Casimir inequalities for a spin-½ Heisenberg strip with three sites, one triangle and one pentagon per cell

Each cell n ∈ ℤ has spins aₙ, bₙ and cₙ of length ½ (ħ = 1), and

H = Σₙ [3 (aₙ·bₙ + aₙ·aₙ₊₁) + 2 (aₙ·bₙ₊₁ + bₙ·cₙ + cₙ·aₙ₊₂)].

Bound the ground-state energy per cell, e, in exact rationals by adding angular momenta.

Bounds and percentage ranges are rounded outwards (lower ends down, upper ends up), but a fraction's decimal after ≈ is rounded to the nearest. The gap and percentages come from the printed bounds.

Averaged over n, let x = ⟨aₙ·bₙ⟩, y = ⟨aₙ·aₙ₊₁⟩, z = ⟨aₙ·bₙ₊₁⟩, u = ⟨bₙ·cₙ⟩ and v = ⟨cₙ·aₙ₊₂⟩, so that e = 3x + 3y + 2z + 2u + 2v. A block here is two groups of spins, with one coupling inside each and one between them. The pairs in a group of total length A add up to [A(A + 1) − Σs(s + 1)]/2, and groups of lengths A ≥ B have a scalar product in [−B(A + 1), AB]. A block's lowest level is a linear inequality on the means, and a linear program combines these.

Single bonds give x ≥ −3/4, y ≥ −3/4, z ≥ −3/4, u ≥ −3/4 and v ≥ −3/4, so e ≥ −9/4 − 9/4 − 3/2 − 3/2 − 3/2 = −9.

Blocks of three spins:
- (a₁ + a₂ + b₂)² ≥ 3/4 (spin ½ or more) puts its three pairs' sum at or above (3/4 − 3×3/4)/2, so x + y + z ≥ −3/4 (the last optimum had −9/4).
- b₁·(a₁ + c₁) ≥ −½×(1 + 1), so x + u ≥ −1 (was −3/2).
- a₃·(c₁ + b₃) ≥ −½×(1 + 1), so x + v ≥ −1 (was −3/2).
- a₂·(a₁ + a₃) ≥ −½×(1 + 1), so y ≥ −1/2 (was −3/4).
- c₁·(b₁ + a₃) ≥ −½×(1 + 1), so u + v ≥ −1 (was −3/2).
Then e = 2(x + y + z) + (1/2)(x + u) + (1/2)(x + v) + y + (3/2)(u + v) ≥ −3/2 − 1/2 − 1/2 − 1/2 − 3/2 = −9/2 = −4.5. An optimal point is x = −1/2, y = −1/2, z = 1/4, u = −1/2, v = −1/2.

Blocks of four spins:
- a₂·(a₁ + b₂ + a₃) ≥ −½×(3/2 + 1), so x + 2y ≥ −5/4 (was −3/2).
- a₃·(c₁ + a₂ + b₃) ≥ −½×(3/2 + 1), so x + y + v ≥ −5/4 (was −3/2).
Then e = (1/3)(x + 2y) + 2(x + y + z) + (1/3)(x + y + v) + (1/3)(x + u) + (5/3)(u + v) ≥ −5/12 − 3/2 − 5/12 − 1/3 − 5/3 = −13/3 ≈ −4.3333. An optimal point is x = −5/12, y = −5/12, z = 1/12, u = −7/12, v = −5/12.

Blocks of five spins:
- a₃·(c₁ + a₂ + b₃ + a₄) ≥ −½×(2 + 1), so x + 2y + v ≥ −3/2 (was −5/3).
Then e = 2(x + y + z) + (1/2)(x + 2y + v) + (1/2)(x + u) + (3/2)(u + v) ≥ −3/2 − 3/4 − 1/2 − 3/2 = −17/4 = −4.25. An optimal point is x = −1/2, y = −1/4, z = 0, u = −1/2, v = −1/2. Such blocks of six gain nothing in x, y, z, u and v alone.

Bring in the uncoupled p = ⟨cₙ·aₙ₊₁⟩ and q = ⟨bₙ·aₙ₊₁⟩, which must cancel in the end:
- With a₂ + a₃ of length 0 or 1, 2 (a₂ + a₃)·(c₁ + b₂ + b₃) + 5 a₂·a₃ is at least 0 − 15/4 = −15/4 or −5 + 5/4 = −15/4, so 4x + 5y + 2z + 2v + 2p + 2q ≥ −15/4.
- With b₁ + c₁ of length 0 or 1, −2 a₂·(b₁ + c₁) + b₁·c₁ is at least 0 − 3/4 = −3/4 or −1 + 1/4 = −3/4, so u − 2p − 2q ≥ −3/4.
Then e = (4/3)(x + y + z) + (1/3)(4x + 5y + 2z + 2v + 2p + 2q) + (1/3)(x + u) + (4/3)(u + v) + (1/3)(u − 2p − 2q) ≥ −1 − 5/4 − 1/3 − 4/3 − 1/4 = −25/6 ≈ −4.1667. An optimal point is x = −1/2, y = −1/6, z = −1/12, u = −1/2, v = −1/2, p = −1/12, q = 5/24.

All two-group blocks of up to six among nine consecutive spins (ordered a₁, b₁, c₁, a₂, …), with 24 unknowns, give e ≥ −3.8874 from 22 inequalities, a separate certificate that is not printed. The uncoupled p and q were picked with hindsight, by trying subsets of the means in this program's certificate.

From above, take products of blocks in which two groups at full length are coupled to their least total spin. The projection theorem gives the moments, and a bond between blocks has their product. Periods of 1, 2 and 3 cells were searched.
- Single spins, repeated every two cells: point a₁, b₁, c₂ up and c₁, a₂, b₂ down. Then x = 1/4, y = −1/4, z = −1/4, u = −1/4 and v = −1/4, so e ≤ −3/2 = −1.5.
- Pairs, repeated every two cells: couple a₁ with a₂ to a singlet, so that ⟨a₁·a₂⟩ = −3/4; likewise b₁ with c₁; likewise b₂ with c₂. Then x = 0, y = (−3/4 + 0)/2 = −3/8, z = 0, u = −3/4 and v = 0, so e ≤ −21/8 = −2.625.
- Up to five spins, repeated every two cells: couple a₁ + c₁ (spin 1) with b₁ + a₂ (spin 1) to a singlet, so that, for example, ⟨a₁·b₁⟩ = −1/2; couple b₂ with c₂ to a singlet, so that ⟨b₂·c₂⟩ = −3/4. Then x = (−1/2 + 0)/2 = −1/4, y = (−1/2 + 0)/2 = −1/4, z = 0, u = (−1/2 − 3/4)/2 = −5/8 and v = 0, so e ≤ −11/4 = −2.75.

Numerically, locally translation-invariant density matrices on 11 spins certify e ≥ −3.430 (0.9 s for the best cluster tried), and a matrix-product state of bond dimension 32 certifies e ≤ −3.292 (1 s). The gap between the rational bounds −3.8874 (from all two-group blocks) and −11/4 is 1.14, about 35% of |e| ≈ 3.292. By the numerical bounds, the rational lower bound's own error is 40 to 53% of that gap.

The matrix-product state has x = −0.448, y = −0.102, z = −0.034, u = −0.410, v = −0.377, p = 0.013 and q = 0.061 (uncertified). Its excess over −25/6 is the sum of each inequality's slack times its multiplier:

inequality | slack | multiplier | product
x + y + z ≥ −3/4 | 0.166 | 4/3 | 0.221
4x + 5y + 2z + 2v + 2p + 2q ≥ −15/4 | 0.774 | 1/3 | 0.258
x + u ≥ −1 | 0.142 | 1/3 | 0.047
u + v ≥ −1 | 0.213 | 4/3 | 0.284
u − 2p − 2q ≥ −3/4 | 0.192 | 1/3 | 0.064

These products, from the rounded means, add up to 0.874.

With coupling J on the z, u and v bonds, e = 3x + 3y + Jz + Ju + Jv. Keep to coupled pairs. Other blocks then matter too:
- b₂·(a₁ + c₂) ≥ −½×(1 + 1), so z + u ≥ −1.
- a₃·(c₁ + b₄) ≥ −½×(1 + 1), so z + v ≥ −1.

J | optimal x, y, z, u, v | e ≥
0 to 1 | −3/4, −1/4, 1/4, −1/4, −1/4 | −3 − (1/4)J
1 to 3 | −1/2, −1/4, 0, −1/2, −1/2 | −9/4 − J
3 to 12 | −1/4, 0, −1/2, −1/2, −1/2 | −3/4 − (3/2)J